Thermal correlation of the spin-½ Heisenberg antiferromagnet on the quartz net with two types of bond at T = 16

The infinite quartz net has sites A, B and C in each cell (x,y,z). With a bare letter meaning cell 0, the bonds of type 1 are the translates of A–B, A–B(−1,0,0), A–C(−1,0,−1) and A–C(0,−1,−1); those of type 2 are the translates of B–C and B–C(0,−1,0). Each site has Pauli matrices σ = (X, Y, Z), and H is the sum of σᵢ·σⱼ over bonds of type 1 and 2 σᵢ·σⱼ over bonds of type 2. Bound ⟨Z₁Z₂⟩, where spin 1 is on B and spin 2 is on C, in any equilibrium state at temperature T = 16 that has all of H's symmetries.

Bounds are rounded outwards (lower ones down, upper ones up), unless marked "about". Gaps come from the printed numbers.

In equilibrium no local operator a can lower the free energy, which gives the energy–entropy balance ⟨a†[H,a]⟩/T ≥ ⟨a†a⟩ ln(⟨a†a⟩/⟨aa†⟩). The right side is convex, and so at least its tangent (1 + t)⟨a†a⟩ − c⟨aa†⟩ whenever c ≥ eᵗ.

Number the nearby sites 3 = A, 4 = A(1,0,0), 5 = C(0,−1,0), 6 = A(1,0,1), 7 = A(0,1,1), 8 = B(0,1,0). Then [H, Z₁] = −2iY₁X₃ + 2iX₁Y₃ − 2iY₁X₄ + 2iX₁Y₄ − 4iY₁X₂ + 4iX₁Y₂ − 4iY₁X₅ + 4iX₁Y₅, and so on. Symmetry, with complex conjugation, reduces the averages needed below to m₁ = ⟨Z₁Z₂⟩, m₂ = ⟨Z₁Z₃⟩, m₃ = ⟨Z₂Z₄⟩, m₄ = ⟨Z₂Z₃⟩ and m₅ = ⟨Z₂Z₅⟩. Each inequality is scaled to whole numbers.

For a lower bound:
a = X₂ − X₁ − iY₁Z₂ + iZ₁Y₂ has ⟨a†a⟩ = 4 − 12m₁, ⟨aa†⟩ = 4 + 4m₁ and ⟨a†[H,a]⟩ = 32 − 144m₁ − 48m₂ + 24m₃ + 24m₄ + 48m₅, and with t = 3/2, c = 9/2 gives 20 + 78m₁ − 6m₂ + 3m₃ + 3m₄ + 6m₅ ≥ 0.
The positive operator (1 − X₂X₅)(1 − Y₂Y₅) gives 1 − 3m₅ ≥ 0.
The positive operator (1 − X₂X₃)(1 − Y₂Y₃) gives 1 − 3m₄ ≥ 0.
The positive operator (1 − X₂X₄)(1 − Y₂Y₄) gives 1 − 3m₃ ≥ 0.
Added with weights 1, 2, 1, 1, these make 24 + 78m₁ − 6m₂ ≥ 0. As no m exceeds 1 in size, m₁ ≥ −5/13, about −0.385.

For an upper bound:
a = X₁X₂ + Y₁Y₂ + Z₁Z₂ has ⟨a†a⟩ = 3 − 6m₁, ⟨aa†⟩ = 3 − 6m₁ and ⟨a†[H,a]⟩ = −48m₁ − 48m₂ + 24m₃ + 24m₄ + 48m₅, and with t = 0, c = 1 gives −2m₁ − 2m₂ + m₃ + m₄ + 2m₅ ≥ 0.
a = X₂ − X₁ + iY₁Z₂ − iZ₁Y₂ has ⟨a†a⟩ = 4 + 4m₁, ⟨aa†⟩ = 4 − 12m₁ and ⟨a†[H,a]⟩ = −32 − 80m₁ − 48m₂ − 8m₃ − 8m₄ − 16m₅, and with t = 1/4, c = 9/7 gives −26 − 356m₁ − 42m₂ − 7m₃ − 7m₄ − 14m₅ ≥ 0.
Added with weights 5, 1, these make −26 − 366m₁ − 52m₂ − 2m₃ − 2m₄ − 4m₅ ≥ 0. As no m exceeds 1 in size, m₁ ≤ 17/183, about 0.093.

Imposing this for every a on k connected sites, at 12 equally spaced t up to ±0.6875, with stationarity and positive density matrices on k + 1 sites, is a semidefinite program. Gaps are relative to the size of a 14-site cluster's uncertified −0.13.
k | shapes of k sites | unknown averages | m₁ ≥ | m₁ ≤ | gap | time
1 | 2 | 2 | −1.000 | 0.334 | 1026% | 0.09 s
2 | 2 | 9 | −0.297 | −0.066 | 178% | 0.2 s
3 | 7 | 95 | −0.199 | −0.095 | 80% | 3 s

At k = 3, the range is [−0.667, 0.334] without the balance inequalities, [−0.623, −0.089] with only the negative t, [−0.199, −0.079] with only the positive t, and [−0.207, −0.094] with four t up to ±0.5625. Leaving out stationarity changes neither end by as much as 0.001. At other temperatures, with the t spaced to suit, it is [−0.035, −0.029] at T = 64, [−0.078, −0.056] at T = 32, [−0.510, −0.110] at T = 8 and [−0.657, −0.069] at T = 4.